Ising model on the hcp lattice, with J₁, J₁′, J₃, J₄′ and J₅

The infinite hcp lattice consists of the integer points (x, y, z) with x − y ≡ 0 mod 3 for even z and x − y ≡ 1 mod 3 for odd z, with metric R² = x² + xy + y² + 2z². Each site has a spin σ = ±1, and H = Σ J σᵢσⱼ, counting each pair once, with couplings labelled by symmetry class.

class | R² | example | pairs per site
1 | 3 | (0,0,0) to (1,1,0), Δz = 0 | 3
1′ | 3 | (0,0,0) to (1,0,1), Δz = ±1 | 3
3 | 8 | (0,0,0) to (0,0,2) | 1
4′ | 9 | (0,0,0) to (3,0,0), Δz = 0 | 3
5 | 11 | (0,0,0) to (1,1,2) | 6

Bound the ground-state energy per site, E₀, for (J₁, J₁′, J₃, J₄′, J₅) = (−4, 3, −2, 2, 1), (3, 2, −1, −1, −1), (6, −1, −3, 1, −3) and (3, −1, −2, −1, 1).

With spatial averages C = ⟨σᵢσⱼ⟩, the energy per site is E = 3J₁C₁ + 3J₁′C₁′ + J₃C₃ + 3J₄′C₄′ + 6J₅C₅. An inequality that holds in every state of a small cluster can be averaged over all the cluster's symmetry images. That makes it a linear constraint on these moments in any configuration, periodic or not. Below, a, b, c, … are the values on a cluster's sites, in order, and brackets give the classes of their pairs. Each step adds a constraint that the last optimum violates, and minimizes E again. The steps were picked from a wider search, with the final certificate known.

For (−4, 3, −2, 2, 1), E = −12C₁ + 9C₁′ − 2C₃ + 6C₄′ + 6C₅. Term by term, E ≥ −35 at the moments (C₁, C₁′, C₃, C₄′, C₅) = (1, −1, 1, −1, −1).
On the triangle a (0,0,0), b (3,0,0), c (1,1,0) [ac, bc in class 1; ab in 4′], ⟨(a+b−c)²⟩ = 3 − 4C₁ + 2C₄′ ≥ 1, as the sum is odd, so L₁ = 1 − 2C₁ + C₄′ ≥ 0. It was −2 at the last optimum; now linear programming gives E ≥ −23 at (1, −1, 1, 1, −1).
On the triangle a (0,0,0), b (1,0,1), c (1,1,2) [ab, bc in 1′; ac in 5], (a+b+c)² ≥ 1 gives L₂ = 1 + 2C₁′ + C₅ ≥ 0. It was −2; now E ≥ −14 at (1, 0, 1, 1, −1).
On (0,0,0), (1,1,0), (0,0,2) [ab in 1; ac in 3; bc in 5], (b+c−a)² ≥ 1 gives L₃ = 1 − C₁ − C₃ + C₅ ≥ 0. It was −2; now E ≥ −25/2 at (0, −1/2, 1, −1, 0).
On (0,0,0), (3,0,0), (0,3,0) [all pairs in class 4′], (a+b+c)² ≥ 1 gives L₄ = 1 + 3C₄′ ≥ 0. It was −2; now E ≥ −12 at (1/3, −2/3, 1, −1/3, 1/3).
The certificate is E + 12 = (21/4)L₁ + (9/2)L₂ + (3/2)L₃ + (1/4)L₄ + (1/2)(1 − C₃), in which no term is negative. From above, a search of periodic cells suggests σ = −1 only where x − y ≡ 0, 3, 7, 10 mod 12 (8-site cell). Per cell 8 of 24, 20 of 24, 0 of 8, 16 of 24 and 16 of 48 pairs are antiparallel, which matches the optimum, so E₀ = −12.
Relative to the ordering energy (a uniformly random configuration’s energy minus this one’s), 12, the gap went 192%, 92%, 17%, 4.2%, 0, and dropping one constraint reopens it to 58% (L₁), 69% (L₂), 17% (L₃) or 4.2% (L₄). For general couplings the multipliers are (3J₁′ − 6J₁ − 12J₅)/4 on L₁, 3J₁′/2 on L₂, (12J₅ − 3J₁′)/2 on L₃, (2J₁ − J₁′ + 4J₄′ + 4J₅)/4 on L₄ and (3J₁′ − 2J₃ − 12J₅)/2 on (1 − C₃). Varying J₅ alone, the proof holds for 3/4 ≤ J₅ ≤ 13/12. Below 3/4 the structure is beaten by σ = −1 only where z ≡ 1 mod 2 (2-site cell), with moments (1, −1, 1, 1, 1).

For (3, 2, −1, −1, −1), E = 9C₁ + 6C₁′ − C₃ − 3C₄′ − 6C₅. With L₁ to L₄, E ≥ −25 at (−1, −1, 1, 1, 1).
On (0,0,0), (−1,2,0), (1,1,2) [ab in 1; ac, bc in 5], (a+b−c)² ≥ 1 gives L₅ = 1 + C₁ − 2C₅ ≥ 0. It was −2; now E ≥ −16 at (−1, −1/2, 1, 1, 0).
On (0,0,0), (1,1,0), (1,0,1) [ab in 1; ac, bc in 1′], (a+b+c)² ≥ 1 gives L₆ = 1 + C₁ + 2C₁′ ≥ 0. It was −1; now E ≥ −13 at (−1, 0, 1, 1, 0).
On (0,0,0), (1,1,0), (−1,2,0) [all pairs in class 1], (a+b+c)² ≥ 1 gives L₇ = 1 + 3C₁ ≥ 0. It was −2; now E ≥ −11 at (−1/3, −1/3, 1, 1, 1/3).
On the sites of L₃, (a+b−c)² ≥ 1 gives L₈ = 1 + C₁ − C₃ − C₅ ≥ 0. It was −2/3; now E ≥ −31/3 at (−1/3, −1/3, 1/3, 1, 1/3).
On a (0,0,0), b (1,1,0), c (−1,2,0), d (0,0,2), e (1,1,2) [ab, ac, bc, de in 1; ad, be in 3; ae, bd, cd, ce in 5], ⟨(a+b+c−d−e)²⟩ = 5 + 8C₁ − 4C₃ − 8C₅ ≥ 1, so L₉ = 1 + 2C₁ − C₃ − 2C₅ ≥ 0. It was −2/3; now E ≥ −29/3 at (−1/3, −1/3, −1/3, 1, 1/3).
On the triangular bipyramid a (1,0,−1), b (2,−1,0), c (0,0,0), d (1,1,0), e (1,0,1) [bc, bd, cd in 1; ab, ac, ad, be, ce, de in 1′; ae in 3], ⟨(a+b+c+d+e)²⟩ = 5 + 6C₁ + 12C₁′ + 2C₃ ≥ 1, so L₁₀ = 2 + 3C₁ + 6C₁′ + C₃ ≥ 0. It was −4/3; now E ≥ −25/3 at (−1/3, −1/9, −1/3, 1, 1/3).
The certificate is E + 25/3 = L₅ + (1/3)L₇ + 2L₉ + L₁₀ + 3(1 − C₄′). Take σ = −1 only where 2x − z ≡ 0, 1, 5 mod 6 (6-site cell). Per cell 12 of 18, 10 of 18, 4 of 6, 0 of 18 and 12 of 36 pairs are antiparallel, which matches the optimum, so E₀ = −25/3.
Relative to the ordering energy, 25/3, the gap went 200%, 92%, 56%, 32%, 24%, 16%, 0, and dropping one constraint reopens it to 8.0% (L₅), 8.0% (L₇), 16% (L₉) or 16% (L₁₀). As C₁′ = −1/9 − (1/6)L₅ − (2/9)L₇ + (1/6)L₉ + (1/6)L₁₀, any configuration within ε of E₀ has −1/9 − (2/3)ε ≤ C₁′ ≤ −1/9 + (1/6)ε.

For (6, −1, −3, 1, −3), E = 18C₁ − 3C₁′ − 3C₃ + 3C₄′ − 18C₅. With L₁ to L₁₀, E ≥ −15 at (−1/3, 1, −1/3, −1/3, 1/3).
On the sites of L₆, (a+b−c)² ≥ 1 gives L₁₁ = 1 + C₁ − 2C₁′ ≥ 0. It was −4/3; now E ≥ −13 at (−1/3, 1/3, −1/3, −1/3, 1/3).
On the sites of L₁₀, ⟨(b+c+d−a−e)²⟩ = 5 + 6C₁ − 12C₁′ + 2C₃ ≥ 1, so L₁₂ = 2 + 3C₁ − 6C₁′ + C₃ ≥ 0. It was −4/3; now E ≥ −37/3 at (−1/3, 1/9, −1/3, −1/3, 1/3).
On a (2,−1,0), b (0,0,0), c (3,0,0), d (1,1,0), e (0,3,0), f (2,−1,2), g (0,0,2), k (3,0,2), l (1,1,2), add these lines, whose means follow the arrows:
  3(ab + ac + ad + bd + cd + fg + fl + gl) + fk + kl → 26C₁
  −2bg − 3(af + dl) → −8C₃
  3bc + be + ce + gk → 6C₄′
  −(ak + dk) − 3(ag + bf + bl + cf + cl + dg) − 4(al + df) → −28C₅
  eg + ek − 2cg → 0, in a further class 8, with R² = 17
Over 2⁹ states the least sum is −12, so L₁₃ = 6 + 13C₁ − 4C₃ + 3C₄′ − 14C₅ ≥ 0. It was −8/3; now E ≥ −10 at (−1/3, 0, −1, −1/3, 1/3).
The certificate is E + 10 = 2L₅ + (1/2)L₇ + (1/2)L₁₂ + L₁₃ + (1/2)(1 + C₃). Take σ = −1 only where 2x + 2y + z ≡ 0, 1 mod 4 (4-site cell). Per cell 8 of 12, 6 of 12, 4 of 4, 8 of 12 and 8 of 24 pairs are antiparallel, which matches the optimum, so E₀ = −10.
Relative to the ordering energy, 10, the gap went 50%, 30%, 23%, 0, and dropping one constraint reopens it to 12% (L₅), 10% (L₁₂) or 23% (L₁₃). Dropping just L₇ costs nothing. The simpler choice of σ = +1 everywhere has moments (1, 1, 1, 1, 1), so the certificate's nonzero terms are L₇ = 4, L₁₃ = 4 and 1 + C₃ = 2, and it lies (1/2)·4 + 4 + (1/2)·2 = 7 above the lower bound.

For (3, −1, −2, −1, 1), E = 9C₁ − 3C₁′ − 2C₃ − 3C₄′ + 6C₅. With L₁ to L₁₃, E ≥ −40/3 at (−1/3, 2/9, 1/3, 1, −1).
On the sites of L₅, (a+b+c)² ≥ 1 gives L₁₄ = 1 + C₁ + 2C₅ ≥ 0. It was −4/3; now E ≥ −11 at (−1/3, 1/3, 1, 1, −1/3).
On a (0,2,−1), b (2,−1,0), c (0,0,0), d (3,0,0), e (1,1,0), f (1,0,1) [bc, bd, be, ce, de in 1; ae, bf, cf, ef in 1′; ac, df in a further class 2, with R² = 6; ab, ad in a further class 4, with R² = 9; cd in 4′; af in 5], ⟨(b+2c+e−a−d−2f)²⟩ = 12 + 6C₁ − 18C₁′ − 4C₄′ + 4C₅, so L₁₅ = 6 + 3C₁ − 9C₁′ − 2C₄′ + 2C₅ ≥ 0. It was −2/3; now E ≥ −97/9 at (−1/3, 7/27, 1, 1, −1/3).
On a (2,−1,0), b (0,0,0), c (3,0,0), d (1,1,0), e (1,0,1), f (0,2,1), g (1,1,2) [ab, ac, ad, bd, cd, ef in 1; ae, be, de, df, eg, fg in 1′; bf, ce in 2; dg in 3; af, cf in 4; bc in 4′; ag, bg, cg in 5], ⟨(a+2b−c+d−2e−f+g)²⟩ = 13 + 10C₁ − 24C₁′ + 2C₃ − 4C₄′ + 4C₅ ≥ 1, so L₁₆ = 6 + 5C₁ − 12C₁′ + C₃ − 2C₄′ + 2C₅ ≥ 0. It was −4/9; now E ≥ −32/3 at (−1/3, 2/9, 1, 1, −1/3).
On (0,0,0), (3,0,0), (1,0,1) [ac in 1′; bc in 2; ab in 4′], (b+c−a)² ≥ 1 gives 1 − C₁′ − C₄′ + C₂ ≥ 0. On (0,0,0), (0,3,0), (1,0,1) [ac in 1′; bc in 4; ab in 4′], (b+c−a)² ≥ 1 gives 1 − C₁′ − C₄′ + C₄ ≥ 0. On a (2,1,−1), b (0,0,0), c (1,1,0), d (1,0,1), e (0,2,1) [bc, de in 1; ac, bd, cd, ce in 1′; be in 2; ab in 4; ad, ae in 5], ⟨(a−b−c+d+e)²⟩ = 5 + 4C₁ − 8C₁′ + 4C₅ − 2C₂ − 2C₄ ≥ 1, so 2 + 2C₁ − 4C₁′ + 2C₅ − C₂ − C₄ ≥ 0. Adding these three cancels C₂ and C₄ and leaves 4 + 2C₁ − 6C₁′ − 2C₄′ + 2C₅ ≥ 0, or L₁₇ = 2 + C₁ − 3C₁′ − C₄′ + C₅ ≥ 0. It was −1/3; now E ≥ −31/3 at (−1/3, 1/9, 1, 1, −1/3).
The certificate is E + 31/3 = (11/6)L₇ + (5/2)L₁₄ + L₁₇ + 2(1 − C₃) + 2(1 − C₄′). Take σ = −1 only where x ≡ 0 mod 3 (6-site cell). Per cell 12 of 18, 8 of 18, 0 of 6, 0 of 18 and 24 of 36 pairs are antiparallel, which matches the optimum, so E₀ = −31/3.
Relative to the ordering energy, 31/3, the gap went 29%, 6.5%, 4.3%, 3.2%, 0, and dropping one constraint reopens it to 15% (L₁₄) or 3.2% (L₁₇). Dropping just L₇ costs nothing. For general couplings the multipliers are (6J₁ + J₁′ − 6J₅)/6 on L₇, (J₁′ + 6J₅)/2 on L₁₄, −J₁′ on L₁₇, −J₃ on (1 − C₃) and J₁′ − 3J₄′ on (1 − C₄′). Varying J₁′ alone, the proof holds for −3 ≤ J₁′ ≤ 0. Below −3 the structure is beaten by σ = −1 only where y ≡ 0, 1 mod 4 (8-site cell), with moments (−1/3, 1/3, 1, 1/3, −1/3). Above 0 it is beaten by σ = −1 only where 2x + 3z ≡ 0, 1, 2 mod 6 (6-site cell), with moments (−1/3, −1/9, 1, 1, −1/3).

The searches whose results were kept took 0.3 s, with candidate clusters and inequalities already listed.